When does a Dirac level dive? Critical couplings of the well 1/r^(1/4)

In the continuum in three dimensions (ħ = c = 1, unit mass), the radial Dirac equations are G′ + κG/r = (1 + E − V)F and F′ − κF/r = (1 − E + V)G. Here V = −ζf, with f = 1/r^(1/4). For κ = −1, 1 and −2, bound the ζ at which the lowest level reaches the lower continuum, E = −1. Errors are relative to that ζ.

Bounds are rounded outwards (lower ones down, upper ones up). Errors come from the printed numbers.

At E = −1, eliminating F leaves the form ∫[(G′ + κG/r)²/(ζf) + (2 − ζf)G²] dr, which is positive until the level dives. Completing the square with any y(r) gives ζ ≥ inf L, where L = (2 + y′ − 2κy/r)/((1 + y²)f). Setting the form to zero for a trial G, with averages in G², gives ζ ≤ (1 + √(1 + PK))/P, with P = ⟨f⟩ and K = ⟨(G′/G + κ/r)²/f⟩. From a simple start, and with coefficients from convex optimization, each step adds the term that does best and can be rounded and proved in interval arithmetic, with near ties going to the shorter formula. A few of the others, picked by rank, are compared with it, using unrounded and uncertified optima. The tables give L at a few radii, the lower bound's error, and the time to round and prove it. Errors are measured from the middle of a validated node count's interval.

Take κ = −1.
1. With y = 0.4, L = (2 + 0.8/r)/(1.16f) ≥ 2.4, tightest at r ≈ 1.2.
2. Adding 1/(2 + r) removes 95% of the error. That gain would be 99% as large with ln(1 + 5r) and 62% with r e^(−0.5r). With y = 0.73 − 1.211/(2 + r), y′ + 2y/r = 1.46/r − 1.211(4 + r)/(r(2 + r)²) and L ≥ 2.517, tightest at r ≈ 0.63 and 2.0.
3. Adding r e^(−2r) removes 76% of the error. That gain would be 78% as large with e^(−5r) and 6.3% with e^(−2r). With y = 0.773 − 1.4/(2 + r) + 0.124r e^(−2r), y′ + 2y/r = 1.546/r − 1.4(4 + r)/(r(2 + r)²) + 0.124(3 − 2r)e^(−2r) and L ≥ 2.5214, tightest at r ≈ 0.32, 1.2 and 2.6.
4. Adding r/√(0.04 + r²) removes 38% of the error. That gain would be 88% as large with r e^(−20r) and 7.0% with 1/(5 + r). With y = 0.72 − 1.356/(2 + r) + 0.0944r e^(−2r) + 0.04204r/√(0.04 + r²), y′ + 2y/r = 1.44/r − 1.356(4 + r)/(r(2 + r)²) + 0.0944(3 − 2r)e^(−2r) + 0.2102(3 + 50r²)/(1 + 25r²)^(3/2) and L ≥ 2.52192, tightest at r ≈ 0.34 and 2.1.
A node count gives 2.522774 < ζ < 2.522775.
step | L(0.2) | L(0.72) | L(1.4) | L(2.5) | L(4) | error | time
1 | 3.46 | 2.47 | 2.41 | 2.51 | 2.68 | 4.9% | 9 ms
2 | 2.6210 | 2.5176 | 2.5184 | 2.5187 | 2.5407 | 0.23% | 60 ms
3 | 2.5298 | 2.5228 | 2.5217 | 2.5215 | 2.5280 | 0.054% | 0.1 s
4 | 2.52263 | 2.52229 | 2.52196 | 2.52219 | 2.53259 | 0.034% | 0.2 s
G = r e^(−0.87r) has P ≈ 0.923614 and K = ⟨0.87²/f⟩ ≈ 0.840011, so ζ ≤ 2.5256 (0.11%).

Take κ = 1.
1. With y = −0.4, L = (2 + 0.8/r)/(1.16f) ≥ 2.4, tightest at r ≈ 1.2.
2. Adding 1/√r removes 99% of the error. That gain would be 97% as large with r/(0.5 + r). With y = 0.93 − 1.618/√r, y′ − 2y/r = −1.86/r + 4.045/r^(3/2) and L ≥ 2.8404, tightest at r ≈ 0.99 and 3.0.
3. Adding r/√(4 + r²) removes 64% of the error. That gain would be 88% as large with e^(−5r). With y = 1.2 − 1.8143/√r − 0.188r/√(4 + r²), y′ − 2y/r = −2.4/r + 4.53575/r^(3/2) + 0.376(2 + r²)/(4 + r²)^(3/2) and L ≥ 2.8441, tightest at r ≈ 2.6.
A node count gives 2.846153 < ζ < 2.846154.
step | L(0.4) | L(1.1) | L(2.1) | L(3.4) | L(6) | error | time
1 | 2.74 | 2.41 | 2.47 | 2.62 | 2.88 | 16% | 7 ms
2 | 2.9054 | 2.8408 | 2.8426 | 2.8413 | 2.8675 | 0.20% | 80 ms
3 | 2.8534 | 2.8477 | 2.8443 | 2.8442 | 2.8505 | 0.072% | 0.1 s
G = r² e^(−0.99r) has P ≈ 0.819789 and K = ⟨(3/r − 0.99)²/f⟩ ≈ 0.948927, so ζ ≤ 2.84633 (0.0062%).

Take κ = −2.
1. With y = 0.4, L = (2 + 1.6/r)/(1.16f) ≥ 2.861, tightest at r ≈ 2.4.
2. Adding ln(1 + r) removes 97% of the error. That gain would be 98% as large with 1/(5 + r). With y = 0.116 + 0.2063 ln(1 + r), y′ + 4y/r = 0.464/r + 0.2063(4 ln(1 + r)/r + 1/(1 + r)) and L ≥ 2.9309, tightest at r ≈ 2.0 and 8.3.
3. Adding r/√(1 + r²) removes 94% of the error. That gain would be 91% as large with r/(0.5 + r). With y = 0.081 + 0.2033 ln(1 + r) + 0.03996r/√(1 + r²), y′ + 4y/r = 0.324/r + 0.2033(4 ln(1 + r)/r + 1/(1 + r)) + 0.03996(5 + 4r²)/(1 + r²)^(3/2) and L ≥ 2.93289, tightest at r ≈ 1.1 and 3.4.
A node count gives 2.933021 < ζ < 2.933022.
step | L(0.7) | L(1.6) | L(2.6) | L(3.9) | L(6) | error | time
1 | 3.379 | 2.909 | 2.863 | 2.920 | 3.058 | 2.5% | 7 ms
2 | 2.9680 | 2.9316 | 2.9314 | 2.9319 | 2.9313 | 0.072% | 70 ms
3 | 2.93424 | 2.93292 | 2.93290 | 2.93291 | 2.93325 | 0.0045% | 0.1 s
G = r² e^(−0.88r) has P ≈ 0.796002 and K = ⟨0.88²/f⟩ ≈ 0.986420, so ζ ≤ 2.9349 (0.064%). G = r^(5/2) e^(−1.1r) has P ≈ 0.799586 and K = ⟨(0.5/r − 1.1)²/f⟩ ≈ 1.01607, so ζ ≤ 2.9344 (0.047%).

The local and trial bounds alone prove that κ = −1 dives before κ = 1, and prove that κ = 1 dives before κ = −2.